Bounds on the spin states of a ligand-bridged pair of ions of spin 1/2 and 3/2, with a hole

The cluster has five orbitals and five electrons, with model parameters in eV:
- ion A: orbital d₁ at ε = 1; U = 4
- ligand L: orbital p at ε = −4; U = 4
- ion B: orbitals d₁, d₂ and d₃ at ε = −4.6; U = 4, J = 0.6
Each atom has Σ εᵢnᵢ + U Σ nᵢ↑nᵢ↓, plus Kanamori's (U − 5J/2)nᵢnⱼ − 2J Sᵢ·Sⱼ + J(c†ᵢ↑c†ᵢ↓cⱼ↓cⱼ↑ + h.c.) for each pair of its orbitals. The hopping −t Σσ (c†ᵢσ cⱼσ + h.c.) has t = 0.6 for A(d₁)–L(p) and B(d₁)–L(p).

E(S) is this finite model's lowest energy with total spin S, measured from −11.2 eV, the rounded minimum without hopping. Which spin is lowest, and how much of the Hilbert space does a proof need?

Bounds are rounded outwards (lower ones down, upper ones up, after a tiny safety margin that can shift even round values). Differences and percentages come from the printed numbers.

Write n(s) for an atom with n electrons and spin s. The atomic multiplets used below are
- A: 0(0) at 0; 1(1/2) at 1; 2(0) at 6
- L: 0(0) at 0; 1(1/2) at −4; 2(0) at −4
- B: 2(1) at −7; 2(0) at −5.8; 3(3/2) at −7.2; 3(1/2) at −5.4; 4(1) at −2.2; 4(0) at −1

Sort the states of spin S into classes by the multiplet on each atom. If a state's parts have lengths xₖ, then ⟨H⟩ ≥ Σ fₖxₖ² − 2Σ τₖₗxₖxₗ, where fₖ is class k's atomic energy and τₖₗ, for l < k, is the norm of the hopping between two classes. So this comparison matrix's lowest eigenvalue bounds E(S) from below. H also conserves the parity of the electron count in each of {A(d₁), L(p), B(d₁)}, B(d₂) and B(d₃), so each parity sector can have its own matrix, and E(S) is at least the least of their bounds. Numerically a lowest state lies in (odd, odd, odd) for S = 1/2 and 3/2. There the matrix has 12 classes for S = 1/2 and eight classes for S = 3/2.

class | A L B | f | τ to earlier rows, S = 1/2 | τ to earlier rows, S = 3/2 | x² at the bound, S = 3/2 | true weight
1 | 0(0) 2(0) 3(3/2) | 0 | no such state | – | 0.638 | 0.694
2 | 1(1/2) 1(1/2) 3(3/2) | 1 | – | 0.849 to 1 | 0.298 | 0.270
3 | 1(1/2) 2(0) 2(1) | 1.2 | 0.693 to 2 | 0.693 to 2 | 0.050 | 0.024
4 | 0(0) 2(0) 3(1/2) | 1.8 | – | no such state | – | –
5 | 1(1/2) 2(0) 2(0) | 2.4 | – | no such state | – | –
6 | 1(1/2) 1(1/2) 3(1/2) | 2.8 | 0.490 to 3, 0.849 to 4, 0.849 to 5 | 0.490 to 3 | 0.001 | 0.0007
7 | 0(0) 1(1/2) 4(1) | 5 | 0.600 to 4 | 0.600 to 1 | 0.008 | 0.008
8 | 0(0) 1(1/2) 4(0) | 6.2 | 0.600 to 4 | no such state | – | –
9 | 2(0) 1(1/2) 2(1) | 6.2 | 0.600 to 3 | 0.600 to 3 | 0.0005 | 0.0003
10 | 2(0) 1(1/2) 2(0) | 7.4 | 0.600 to 5 | no such state | – | –
11 | 1(1/2) 0(0) 4(1) | 10 | 0.693 to 2, 0.490 to 6, 0.600 to 7 | 0.693 to 2, 0.490 to 6, 0.600 to 7 | 0.002 | 0.0009
12 | 2(0) 0(0) 3(3/2) | 10 | no such state | 0.849 to 2, 0.600 to 9 | 0.002 | 0.002
13 | 1(1/2) 0(0) 4(0) | 11.2 | 0.849 to 6, 0.600 to 8 | no such state | – | –
14 | 2(0) 0(0) 3(1/2) | 11.8 | 0.849 to 6, 0.600 to 9, 0.600 to 10 | no such state | – | –

With their entries unrounded, the matrices' lowest eigenvalues are at least 0.258 and −0.648. Next, keep all states below a cut in f. Alone they give an upper bound. Keeping their coupling to the rest, whose own block is replaced by floors from its comparison matrix, gives a lower bound. For S = 3/2 the cuts keep 1, 11, 17, 20 and 24 of 24 states. The last row is a verified diagonalization, and the others took 0.2 s in all.

method | E(1/2) | E(3/2)
classes by charge alone | ≥ −0.123 | ≥ −0.692
classes by multiplet | ≥ 0.212 | ≥ −0.650
classes by multiplet and parity | ≥ 0.258 | ≥ −0.648
cut at 1 eV | ≥ 0.258 | [−0.648, 0.001]
cut at 3 eV | [0.281, 0.348] | [−0.593, −0.517]
cut at 6 eV | [0.281, 0.348] | [−0.593, −0.563]
cut at 10 eV | [0.281, 0.319] | [−0.593, −0.564]
cut at 16 eV | [0.281, 0.282] | [−0.593, −0.592]
all states | [0.2815, 0.2816] | [−0.5922, −0.5921]

For S = 3/2 the multiplet bound in the sector shown misses the last row's upper end by 0.0559 eV, or 9.4% of |E(3/2)|, which measures the gain from hopping. Making the true state's couplings between classes all negative changes nothing, so the slack comes from its parts not attaining the norms and floors. The ground state is a quartet, as the same diagonalization puts the spins not shown at or above 0.99 eV, and the doublet is 873.6 to 873.8 meV higher. Given its upper bound, the rows down to classes by charge alone already exclude the other spin shown.

With every hopping scaled, the bound by multiplet and parity and a numerical eigenvector give these brackets.

factor | E(1/2) | E(3/2) | width/|E(3/2)|
0.25 | [0.89421, 0.89428] | [−0.04874, −0.04803] | 1.5%
0.5 | [0.7111, 0.7125] | [−0.1865, −0.1783] | 4.6%
1.5 | [−0.337, −0.220] | [−1.245, −1.119] | 11%
2 | [−1.079, −0.788] | [−1.915, −1.714] | 12%